Weighted clusters for a compass-type model on the J₁–J₂ simple cubic lattice, K = (1, 0.4, 0.8)

Spins 1/2 with Pauli matrices σ = (X, Y, Z) sit on the infinite J₁–J₂ simple cubic lattice. Its 3D cell has one site (A), and A(1,0,0) is A shifted by (1,0,0) cells. Each cell's nine bonds form three symmetry classes:
class 1, K₁ = 1: x-bonds A–A(1,0,0), A–A(0,1,0), A–A(0,0,1) (first neighbours, making a connected net)
class 2, K₂ = 0.4: y-bonds A–A(1,1,0), A–A(1,0,1), A–A(0,1,−1) (second neighbours, making sheets)
class 3, K₃ = 0.8: x-bonds A–A(1,−1,0), A–A(1,0,−1), A–A(0,1,1) (second neighbours, making separate nets)
H = Σ K σᵞᵢσᵞⱼ counts each bond once. Here γ is the bond's own axis. Bound the ground-state energy per site, e.

Bounds are rounded outwards (lower ones down, upper ones up). Unless stated otherwise, gaps and percentages come from the printed numbers.

Let k₁, k₂, k₃ be the means of ⟨σᵞσᵞ⟩ over each class. Then e = 3k₁ + 1.2 k₂ + 2.4 k₃. A site's half of its bonds splits by axis into anticommuting sums, with norms (5.4, 1.2) at A. Their squares add, so e ≥ −√(5.4² + 1.2²) ≥ −5.5318.

Any state bounds e from above. These repeat a unit along the given cell vectors, perhaps with commuting or disjoint gates on top, so that interval arithmetic can evaluate them on the infinite lattice.
optimized unit | repeated by | e ≤
four unentangled spins | (2,−1,−1) (1,0,1) (0,1,−1) | −2.4 + 10⁻⁶
four spins with 36 commuting gates exp(−iθSᶻSᶻ), one a bond, in local axes | (2,−1,−1) (1,0,1) (0,1,−1) | −2.4230
one 4-site cluster | (2,−1,−1) (1,0,1) (0,1,−1) | −2.4 + 10⁻⁶
one 4-site cluster joined by one 4-site gate | (2,−1,−1) (1,0,1) (0,1,−1) | −2.4039

For Anderson's cluster bound, spread one cell's total couplings, 3 for k₁, 1.2 for k₂ and 2.4 for k₃, over the matching terms in a cluster, to make an operator W. Averaged over its symmetry copies, ⟨W⟩ = e in the ground state, so e ≥ λ for its lowest eigenvalue λ. The weights can be tuned, and other terms added with weights that cancel over equivalent places, since neither changes that average. These are five of 38 clusters tried with tuned weights, each the best trade-off of bound and simplicity in its size range, except III, picked as a weaker contrast:
I, A with five of its 18 neighbours: A, A(−1,0,0), A(0,−1,0), A(0,0,−1), A(0,1,0), A(0,0,1)
II, a tetrahedron with four of its 37 neighbours: A, A(1,0,0), A(0,−1,0), A(0,0,1), A(0,0,−1), A(1,−1,1), A(−1,0,0), A(0,1,0)
III, a tetrahedron with four of its 37 neighbours: A, A(1,0,0), A(0,−1,0), A(0,0,−1), A(1,−1,−1), A(1,−1,0), A(1,0,−1), A(0,−1,−1)
IV, a tetrahedron with six of its 37 neighbours: A, A(1,0,0), A(0,−1,0), A(0,0,−1), A(−1,0,0), A(0,1,0), A(0,0,1), A(1,1,−1), A(1,−1,1), A(−1,−1,−1)
V, A with six of its 18 neighbours and six further sites: A, A(1,0,0), A(−1,0,0), A(0,1,0), A(0,−1,0), A(0,0,1), A(0,0,−1), A(1,1,1), A(1,1,−1), A(1,−1,1), A(−1,1,−1), A(−1,−1,1), A(−1,−1,−1)

The table has certified lower bounds on e, with the number of free weights in brackets. The gap is from a row's best bound to the best trial state's energy, relative to that energy's magnitude, 2.4230.
cluster | sites | bonds by class | equal weights | tuned weights | added pair terms | added four-site terms | gap | seconds
I | 6 | 5+4+4 | −3.0835 | −2.5265 (5) | −2.5012 (15) | −2.4958 (99) | 3.0% | 0.5
II | 8 | 6+8+7 | −2.5083 | −2.4825 (10) | −2.4668 (33) | not run | 1.8% | 0.8
III | 8 | 12+6+6 | −2.6074 | −2.5484 (1) | −2.5484 (3) | −2.5484 (6) | 5.2% | 0.5
IV | 10 | 6+12+9 | −2.5429 | −2.4687 (4) | −2.4557 (12) | not run | 1.3% | 0.8
V | 13 | 6+18+12 | −3.0658 | −2.4538 (2) | −2.4513 (9) | not run | 1.2% | 13
On V, tuned weights close 95% of the gap from −3.0658 and added pair terms 0.39%. The 6 sites of I beat the 8 of III by 0.0526.

Number the sites of IV from 1 to 10. Each row's terms share its weight evenly.
for | terms | equal weight | mean in a ground state of that W | tuned weight
k₁ | 1–2, 1–3, 1–4 | 1.5 | 0.755 | 1.507
k₁ | 1–5, 1–6, 1–7 | 1.5 | −0.997 | 1.493
k₂ | 2–3, 2–4, 3–4 | 0.3 | −0.305 | 0.43
k₂ | 2–8, 2–9, 3–9, 3–10, 4–8, 4–10 | 0.6 | −0.193 | 0.375
k₂ | 5–6, 5–7, 6–7 | 0.3 | −0.045 | 0.395
k₃ | 2–6, 2–7, 3–5, 3–7, 4–5, 4–6 | 1.6 | −0.755 | 2.372
k₃ | 5–10, 6–8, 7–9 | 0.8 | −0.939 | 0.028
Equal weights let k₁ be −0.997 on 1–5 but 0.755 on the equivalent 1–2. Tuning gives these two terms the weights 0.498 and 0.502, and both means become −0.022 in a mixture of the tuned W's lowest states. With these rounded weights, interval Cholesky factorization proves W ≥ −2.4695, so e ≥ −2.4695. The table's −2.4687 comes from a separate certificate, with the weights tuned to seven decimals.

That optimum still tells apart operators that the lattice makes equivalent. Added terms equalize the sets (a) and (b) in turn, each the best of up to four tried, using four of the eight further free weights.
set | added terms | mean just before its turn | weight
(a) | X₂X₃, X₃X₄, X₂X₄ | 0.950 | −0.363
(a) | X₂X₈, X₃X₉, X₄X₈, X₂X₉, X₃X₁₀, X₄X₁₀ | 0.946 | −0.084
(a) | X₅X₆, X₅X₇, X₆X₇ | 0.982 | 0.447
(b) | Z₂Z₃, Z₃Z₄, Z₂Z₄ | 0.108 | 0.337
(b) | Z₂Z₈, Z₃Z₉, Z₄Z₈, Z₂Z₉, Z₃Z₁₀, Z₄Z₁₀ | 0.092 | −0.273
(b) | Z₅Z₆, Z₅Z₇, Z₆Z₇ | 0.096 | −0.064
The seven earlier weights are now 1.508, 1.492, 0.872, 0.247, 0.081, 2.468, −0.068. With this rounding, W ≥ −2.4561, so e ≥ −2.4561, a gain of 0.0134. With unrounded weights, the two steps bring 80% and 20% of the gain. The table's −2.4557 comes from a separate certificate, with all twelve free weights tuned to seven decimals.

The best lower bound is the table's entry for V with added pair terms, whose certificate isn't printed. So −2.4513 ≤ e ≤ −2.4230, which is 0.0230 to 0.0513 below the unentangled state's −2.4.
uncertified mean | optimum of cluster V | best trial state | difference × coefficient in e
k₁ | −0.0180 | 0.0000 | 0.0540
k₂ | −0.0806 | −0.0368 | 0.0526
k₃ | −0.9585 | −0.9912 | −0.0785
The last column adds up to 0.0281, which differs from cluster V's gap of 0.0283 owing to rounding.

Retuning cluster IV, without added terms, at other values of K₃ gives these bounds, beside its uncertified means:
K₃ | e ≥ | k₁ | k₂ | k₃
0.2 | −2.4842 | −0.96 | −0.13 | 0.93
0.4 | −1.9741 | −0.84 | −0.23 | 0.68
0.6 | −1.9333 | −0.10 | −0.18 | −0.78
1 | −3.0480 | −0.01 | −0.08 | −0.98
1.2 | −3.6375 | −0.004 | −0.06 | −0.99
1.6 | −4.8264 | −0.002 | −0.04 | −0.99
Used as a trial state at another K₃, the original ground state has energy e + (3k₃)(K₃ − 0.8), which can't be below that row's bound. Since e ≤ −2.4230, K₃ = 0.6 gives k₃ ≤ (−1.9333 + 2.4230)/(−0.6) ≤ −0.816.